Thermal correlation of the spin-½ Heisenberg antiferromagnet on the prismatic pentagonal lattice at T = 6

The infinite prismatic pentagonal lattice has sites A, B and C in each cell (x,y). The bonds are A–B, A–B(−1,0), A–C(0,−1), B–C, C–C(1,0) and their translates, where a bare letter means cell 0. Each site has Pauli matrices σ = (X, Y, Z), and H is the sum of σᵢ·σⱼ over bonds. Bound ⟨Z₁Z₂⟩, where spin 1 is on A and spin 2 is on B, in any equilibrium state at temperature T = 6 that has all of H's symmetries.

Bounds are rounded outwards (lower ones down, upper ones up), unless marked "about". Gaps come from the printed numbers.

In equilibrium no local operator a can lower the free energy, which gives the energy–entropy balance ⟨a†[H,a]⟩/T ≥ ⟨a†a⟩ ln(⟨a†a⟩/⟨aa†⟩). The right side is convex, and so at least its tangent (1 + t)⟨a†a⟩ − c⟨aa†⟩ whenever c ≥ eᵗ.

Number the nearby sites 3 = B(−1,0), 4 = C(0,−1), 5 = A(1,0), 6 = C. Then [H, Z₁] = −2iY₁X₂ + 2iX₁Y₂ − 2iY₁X₃ + 2iX₁Y₃ − 2iY₁X₄ + 2iX₁Y₄, and so on. Symmetry, with complex conjugation, reduces the averages needed below to m₁ = ⟨Z₁Z₂⟩, m₂ = ⟨Z₁Z₄⟩, m₃ = ⟨Z₂Z₃⟩ and m₄ = ⟨Z₂Z₄⟩. Each inequality is scaled to whole numbers.

For a lower bound:
a = X₂ − X₁ − iY₁Z₂ + iZ₁Y₂ has ⟨a†a⟩ = 4 − 12m₁, ⟨aa†⟩ = 4 + 4m₁ and ⟨a†[H,a]⟩ = 16 − 72m₁ − 24m₂ + 24m₃ + 24m₄, and with t = 3/2, c = 9/2 gives 8 + 27m₁ − 3m₂ + 3m₃ + 3m₄ ≥ 0.
The positive operator (1 − X₂X₄)(1 − Y₂Y₄) gives 1 − 3m₄ ≥ 0.
The positive operator (1 − X₂X₃)(1 − Y₂Y₃) gives 1 − 3m₃ ≥ 0.
Added with weights 1, 1, 1, these make 10 + 27m₁ − 3m₂ ≥ 0. As no m exceeds 1 in size, m₁ ≥ −13/27, about −0.481.

For an upper bound:
a = X₁X₂ + Y₁Y₂ + Z₁Z₂ has ⟨a†a⟩ = 3 − 6m₁, ⟨aa†⟩ = 3 − 6m₁ and ⟨a†[H,a]⟩ = −24m₁ − 24m₂ + 24m₃ + 24m₄, and with t = 0, c = 1 gives −m₁ − m₂ + m₃ + m₄ ≥ 0.
a = X₂ − X₁ + iY₁Z₂ − iZ₁Y₂ has ⟨a†a⟩ = 4 + 4m₁, ⟨aa†⟩ = 4 − 12m₁ and ⟨a†[H,a]⟩ = −16 − 40m₁ − 24m₂ − 8m₃ − 8m₄, and with t = 1/2, c = 5/3 gives −3 − 49m₁ − 6m₂ − 2m₃ − 2m₄ ≥ 0.
Added with weights 2, 1, these make −3 − 51m₁ − 8m₂ ≥ 0. As no m exceeds 1 in size, m₁ ≤ 5/51, about 0.098.

Imposing this for every a on k connected sites, at 12 equally spaced t up to ±1.375, with stationarity and positive density matrices on k + 1 sites, is a semidefinite program. Gaps are relative to the size of a 14-site cluster's uncertified −0.18.
k | shapes of k sites | unknown averages | m₁ ≥ | m₁ ≤ | gap | time
1 | 2 | 3 | −1.000 | 0.334 | 741% | 0.1 s
2 | 3 | 8 | −0.413 | −0.025 | 216% | 0.3 s
3 | 5 | 64 | −0.315 | −0.081 | 130% | 2 s

At k = 3, the range is [−0.667, 0.334] without the balance inequalities, [−0.667, −0.043] with only the negative t, [−0.315, −0.068] with only the positive t, and [−0.322, −0.078] with four t up to ±1.125. Leaving out stationarity gives [−0.317, −0.080]. At other temperatures, with the t spaced to suit, it is [−0.050, −0.037] at T = 24, [−0.123, −0.065] at T = 12, [−0.555, −0.046] at T = 3 and [−0.654, 0.004] at T = 3/2.